Local-energy lower bounds in the M = 0⁻ sector of charges −2, −1, +3 with masses 2, 1, ∞ in a plane

Particles 1, 2 and 3 have charges −2, −1, +3 and masses 2, 1, ∞, and move in a continuous plane, with 1/r potentials. With ħ = 1,
H = p₁²/4 + p₂²/2 − 6/r₁ − 3/r₂ + 2/r₁₂,
where r₁ and r₂ are measured from particle 3.
The M = 0⁻ sector has angular momentum 0 and odd parity under reflection. It has no s orbitals, so its continuum starts at E∞ = −16, the 2p energy of the pair (1, 3). Bound the bottom E₁ of its spectrum from below without knowing any higher level, with gaps relative to the binding energy B = E∞ − E₁.

Bounds and the final range are rounded outwards (lower ends down, upper ends up). Gaps come from the printed numbers.

Barta's inequality. Every function of the sector is A times a function of r₁, r₂, r₁₂, with A = x₁y₂ − y₁x₂. Take φ = N exp(−S) with N = A, which needn't be normalizable. Writing ψ = φf gives ⟨H⟩ = ∫ |φ|² Σᵢ|∇ᵢf|²/(2mᵢ) + ⟨Hφ/φ⟩, so E₁ is at least the infimum of the local energy Hφ/φ = V + Σᵢ(ΔᵢS − |∇ᵢS|² + 2∇ᵢS·∇ᵢN/N)/(2mᵢ), as the kinetic energy annihilates N. The poles of the potential V cancel if S's slope in each distance is exactly that pair's reduced mass times its attraction, divided by ½ (in a plane) plus the order of N's zero where that pair meets, here 2 × 6/1.5, 1 × 3/1.5 and −(2/3) × 2/1.5. That gives S₀ = 8r₁ + 2r₂ − (8/9)r₁₂ and, with θᵢ the angle at particle i,
Hφ/φ = −502/27 + (32/9) cos θ₁ + (16/9) cos θ₂.
This is least on a straight line, since a stationary triangle would need all three cosines' coefficients to share a strict sign. With particle 1, 2 or 3 in the middle it is −550/27, −454/27 or −358/27, so E₁ ≥ −550/27. Dropping the repulsion gives −18, which is better. From above, 140 Hylleraas terms give E₁ ≤ −16.23230, which sets the scale B ≈ 0.2323.

Cubic corrections. Take S = S₀ + P/(ℓ² + r₁² + r₂²) with ℓ = 0.4, where the cubic P leaves those slopes unchanged wherever two particles meet. Hφ/φ is concave in P, so the best P solves a convex problem. Its terms were dropped one at a time, always the one least missed on a sample of triangles. The table admits them in the reverse order, and gives the best bound so far:
term added | E₁ ≥ | gap/B
r₂(r₁² − r₁₂²) | −550/27 | 18
r₂² | −19.02 | 12
r₁³ | −17.86 | 7.0
r₁² | −17.23 | 4.3
r₂³ | −17.078 | 3.6
r₁₂³ | −16.943 | 3.1
[r₁r₂(r₁ + r₂ − r₁₂) + r₁₂(r₁² + r₂²)/2] | −16.626 | 1.7
r₁(r₂² − r₁₂²) | −16.442 | 0.90
r₁₂² | −16.436 | 0.88
r₁₂(r₁² − r₂²) | −16.434 | 0.87
With all the terms, ℓ = 0.1 gives −16.551, ℓ = 0.8 gives −16.507, ℓ = 2 gives −16.926 and ℓ = 4 gives −17.52.

Certificates. Clearing denominators turns Hφ/φ − E into a polynomial of degree 11, and its Bernstein coefficients are checked to be nonnegative on boxes of size and shape that cover all triangles, however large. With P's coefficients rounded, which can cost a little,
P = 0.19r₂² − 0.62r₂(r₁² − r₁₂²) proves E₁ ≥ −19.03;
P = 1.17r₁² + 0.572r₂² − 1.98r₁³ − 0.445r₂(r₁² − r₁₂²) proves E₁ ≥ −17.232;
P = 0.744r₁² + 0.547r₂² − 1.14r₁³ − 0.896r₂³ − 0.32r₁₂³ − 0.305r₁(r₂² − r₁₂²) − 0.81r₂(r₁² − r₁₂²) + 0.454[r₁r₂(r₁ + r₂ − r₁₂) + r₁₂(r₁² + r₂²)/2] proves E₁ ≥ −16.446. On a few triangles, the local energy of S₀ compares as follows with that for the last P, whose three parts use the unrounded slopes:
r₁, r₂, r₁₂ | Hφ/φ for S₀ | S's three slopes | V | terms linear in S | quadratic term | Hφ/φ
0.1, 0.2, 0.1 | −20.37 | 8.40, 2.40, −0.740 | −55.0000 | 65.0542 | −22.2386 | −12.1844
0.1, 0.2, 0.2 | −16.15 | 8.40, 2.50, −0.694 | −65.00 | 74.36 | −18.88 | −9.52
0.1, 0.2, 0.3 | −13.26 | 8.43, 2.68, −0.740 | −68.33 | 78.49 | −16.69 | −6.53
0.1, 0.5, 0.4 | −20.37 | 8.11, 1.66, −0.339 | −61.00 | 63.50 | −18.72 | −16.22
0.2, 0.1, 0.1 | −16.81 | 8.51, 2.26, −0.789 | −40.00 | 48.12 | −19.54 | −11.42
0.2, 0.3, 0.4 | −14.59 | 8.21, 2.30, −0.572 | −35.000 | 37.783 | −16.976 | −14.193
0.4, 0.5, 0.1 | −20.37 | 7.74, 1.62, −0.717 | −1.00 | 3.17 | −18.30 | −16.13
0.5, 0.2, 0.4 | −15.86 | 7.44, 2.12, −0.626 | −22.00 | 22.41 | −14.63 | −14.22

What holds the cubic bound down at ℓ = 0.4. The dual optimum (uncertified) is a distribution over the triangles where Hφ/φ is least. Each row merges nearby triangles and shows the heaviest:
weight | r₁, r₂, r₁₂
56% | infinitely large, as 0.02 : 0.99 : 1.00
35% | 0.234, 0.750, 0.846
4% | 0.256, 0.394, 0.138 (flat)
3% | ≈ 0, 0.826, 0.826 (flat)
2% | infinitely large, as 1.00 : 1.00 : ≈ 0 (flat)
< 1% | all others

Higher degrees. Take S = S₀ + P/(ℓ² + r₁² + r₂²)ⁿ, with P of degree 2n + 1 and ℓ from a coarse scan:
n | coefficients | ℓ | E₁ ≥ | gap/B | seconds
1 | 10 | 0.4 | −16.434 | 0.87 | 3
2 | 40 | 0.4 | −16.2451 | 0.055 | 10
3 | 98 | 0.6 | −16.23409 | 0.0077 | 90
So −16.23409 ≤ E₁ ≤ −16.23230. The binding energy lies between 0.23230 and 0.23409.